The critical coupling of a finite-range well in three dimensions

(a) A particle in three dimensions has H = p² − λv, with ħ = 1, v = 1 + 2r² for r < 1 and v = 0 beyond. Enclose the coupling λ₁ above which it has a negative level with angular momentum ℓ = 2.
(b) As in (a), with v = 1 + 2r³ in place of 1 + 2r².

Bounds are rounded outwards (lower ones down, upper ones up), and β is rounded up. Gaps and percentages come from the rounded numbers as printed.

(a) Writing ψ = r²Yf(r), with Y a spherical harmonic, makes f a radial function in 7 dimensions, with ∇²f = f″ + 6f′/r and weight r⁶. At zero energy f ∝ 1/r⁵ outside, so f′(1) = −5f(1). Let G invert f ↦ −∇²f; here Grⁿ = ((n + 7)/5 − rⁿ⁺²)/((n + 2)(n + 7)). Then 1/λ₁ is the top eigenvalue of the positive Birman–Schwinger operator K = Gv. The trace of K is (Gv)(0) = 1/10 + 1/10 = 1/5, so λ₁ ≥ 5.

For f > 0 and g = Kf, −∇²g = vf, so Barta's inequality and the Rayleigh quotient of g give inf f/g ≤ λ₁ ≤ ∫vfg/∫vg². Integrals use ∫rⁿ = 1/(n + 7) with the weight.

With f = 1, vf = 1 + 2r² and g = (1/630)h, where h = 126 − 45r² − 35r⁴.
  (126 − 45r² − 35r⁴)(f/g − 5) = 225r² + 175r⁴ ≥ 0
  ∫vfh = 18 + 23 − 125/11 − 70/13 = 3468/143
  ∫vh² = 2268 + 2268 − 29475/11 − 10440/13 + 1505/3 + 2450/17 = 12391988/7293
So λ₁ ≥ 5 and λ₁ ≤ 630·(3468/143)/(12391988/7293) < 9.00.

By the trace, K's other eigenvalues are at most 1/5 − 442571/3979530 ≤ 0.089 = β. This f has ∫vf² = 1/7 + 2/9 = 23/63, and Temple's inequality for K gives λ₁ ≥ (∫vfg − β∫vf²)/(∫vg² − β∫vfg) = (578/15015 − 0.089·(23/63))/(442571/103378275 − 0.089·(578/15015)) > 7.02.

So 7.02 ≤ λ₁ ≤ 9.00, a gap of 22% of λ₁ itself. Numerically (uncertified) λ₁ ≈ 8.851. On the same scale the lower bounds 5.00, 5.00 and 7.02 miss it by 44%, 44% and 21%, and the upper by 1.7%.

(b) The trace of K is (Gv)(0) = 1/10 + 2/25 = 9/50, so λ₁ ≥ 50/9 > 5.55.

With f = 1, vf = 1 + 2r³ and g = (1/350)h, where h = 63 − 25r² − 14r⁵.
  (63 − 25r² − 14r⁵)(f/g − 50/9) = 1250r²/9 + 700r⁵/9 ≥ 0
  ∫vfh = 9 − 25/9 + 63/5 − 16/3 − 28/15 = 523/45
  ∫vh² = 567 − 350 + 3969/5 + 625/11 − 672 + 975/7 − 1176/5 + 1596/17 + 98/5 = 2704304/6545
So λ₁ ≥ 50/9 > 5.55 and λ₁ ≤ 350·(523/45)/(2704304/6545) < 9.85.

By the trace, K's other eigenvalues are at most 9/50 − 12169368/119806225 ≤ 0.079 = β. This f has ∫vf² = 1/7 + 1/5 = 12/35, and Temple's inequality for K gives λ₁ ≥ (∫vfg − β∫vf²)/(∫vg² − β∫vfg) = (523/15750 − 0.079·(12/35))/(676076/200440625 − 0.079·(523/15750)) > 8.16.

So 8.16 ≤ λ₁ ≤ 9.85, a gap of 17% of λ₁ itself. Numerically (uncertified) λ₁ ≈ 9.715. On the same scale the lower bounds 5.55, 5.55 and 8.16 miss it by 43%, 43% and 16%, and the upper by 1.4%.